Cutting the cation of acenaphthylene into fragments: lower bounds in the extended Hubbard model

The neutral parent is C₁₂H₈, with the SMILES C1=Cc2cccc3cccc1c23. Its 12 carbons, numbered in that order, have one π orbital each, and the 14 bonds are 1–2–…–12, 1–11, 3–12 and 7–12. The Hamiltonian is H = −t Σ hᵢⱼ + U Σ nᵢ↑nᵢ↓ + V Σ (nᵢ − 1)(nⱼ − 1), where hᵢⱼ = Σσ (c†ᵢσ cⱼσ + h.c.) hops along a bond. Here t = 1, U = 12 and V = 1.5 on the bonds, so energies are in units of t.

We bound E₀, the lowest energy of this finite lattice model with 11 π electrons, using interacting pieces of at most six atoms.

Bounds are rounded outwards (lower ones down, upper ones up). Gaps and percentages come from the printed numbers.

From above, the best determinant found gives −3.800 and a Lanczos vector of spin 1/2 over 731,808 determinants gives E₀ ≤ −5.300, with a hopping energy of −7.99. For a lower bound, put xᵢ = nᵢ − 1 and qᵢ = xᵢ²/2. Since Σxᵢ = −1, the on-site terms equal 12Σqᵢ − 6, and any multiple μ(Σxᵢ + 1) can be subtracted. If H is cut into pieces, E₀ is at least the sum of their lowest eigenvalues, each taken over all electron numbers N and spins S (Anderson's bound).

Start with the bonds. Each term is shared equally among those of the 14 pieces that contain it. Here μ = −5.4, which leaves a constant of −0.6. Like pieces share a row.

piece | how many | N, S | energy ≥
−h₁₂ + 6(q₁ + q₂) + 2.7(x₁ + x₂) + 1.5x₁x₂ | 5 | 2, 0 | −0.761
−h₁,₁₁ + 6q₁ + 4q₁₁ + 2.7x₁ + 1.8x₁₁ + 1.5x₁x₁₁ | 6 | 2, 0 | −0.940
−h₃,₁₂ + 4(q₃ + q₁₂) + 1.8(x₃ + x₁₂) + 1.5x₃x₁₂ | 3 | 2, 0 | −1.109

So E₀ ≥ −0.6 − 5×0.761 − 6×0.940 − 3×1.109 = −13.372. The pieces' ground states disagree: ⟨q₁⟩ is 0.063 in {1, 2} but 0.093 in {1, 11} (the symmetry-averaged trial state has 0.056). Moving a little of a term to the piece where it contributes the higher energy raises the sum.

The next table tunes the shares, then adds a free-electron piece that spans the whole graph (its minimum is −Σ|one-electron levels|), and then lets overlapping pieces trade terms Sᵢ·Sⱼ, xᵢxⱼ and longer hops that cancel in the sum. Each entry has its own tuned μ.

pieces | how many | atoms in each | equal | tuned | free piece | trades | gap/hopping energy | seconds
bonds | 14 | 2 | −13.26 | −13.16 | −11.75 | −11.75 | 81% | 1.8
stars (an atom and its neighbours) | 12 | 3–4 | −8.17 | −7.18 | −7.18 | −7.16 | 23% | 5.0
connected triples | 20 | 3 | −9.00 | −8.35 | −8.35 | −8.25 | 37% | 4.8
pentagons and hexagons | 3 | 5–6 | −6.42 | −6.36 | −6.36 | −6.36 | 13% | 6.3
connected sets of four | 33 | 4 | −8.65 | −6.93 | −6.93 | −6.78 | 19% | 21
bonds with all their neighbours | 14 | 4–6 | −7.73 | −6.61 | −6.61 | −6.43 | 14% | 29

For the pentagons and hexagons, the three steps remove 5%, 0% and 0% of the equal shares' gap.

Here is a whole certificate on the pentagons and hexagons, with the shares from the column “tuned” rounded. Here μ = −4.3, which leaves a constant of −1.7. Copies are images under the symmetry (1↔2, 3↔11, 4↔10, 5↔9, 6↔8). A piece's slack is its mean in the symmetry-averaged trial state less its bound.

piece | copies | N, S | energy ≥ | slack
−(h₁₂ + h₁,₁₁ + h₂₃) − 0.6(h₃,₁₂ + h₁₁,₁₂) + 12(q₁ + q₂) + 6(q₃ + q₁₁) + 4q₁₂ + 4.3(x₁ + x₂) + 2.1(x₃ + x₁₁) + 1.5x₁₂ + 1.5(x₁x₂ + x₁x₁₁ + x₂x₃) + 0.6(x₃x₁₂ + x₁₁x₁₂) | 1 | 4, 1 | −1.413 | 0.347
−(h₃₄ + h₄₅ + h₅₆ + h₆₇) − 0.4h₃,₁₂ − 0.5h₇,₁₂ + 6(q₃ + q₇) + 12(q₄ + q₅ + q₆) + 4q₁₂ + 2.2x₃ + 4.3(x₄ + x₅ + x₆) + 2.15x₇ + 1.4x₁₂ + 1.5(x₃x₄ + x₄x₅ + x₅x₆ + x₆x₇) + 0.9x₃x₁₂ + 0.75x₇x₁₂ | 2 | 5, 1/2 | −1.641 | 0.374

So E₀ ≥ −1.7 − 1.413 − 2×1.641 = −6.395. The slacks of all copies add up to 1.095, which is this certificate's gap, and 68% of that lies in the piece on {3, 4, 5, 6, 7, 12} and its image. The best entry in the table of all the cuts gives −6.36 ≤ E₀ ≤ −5.300.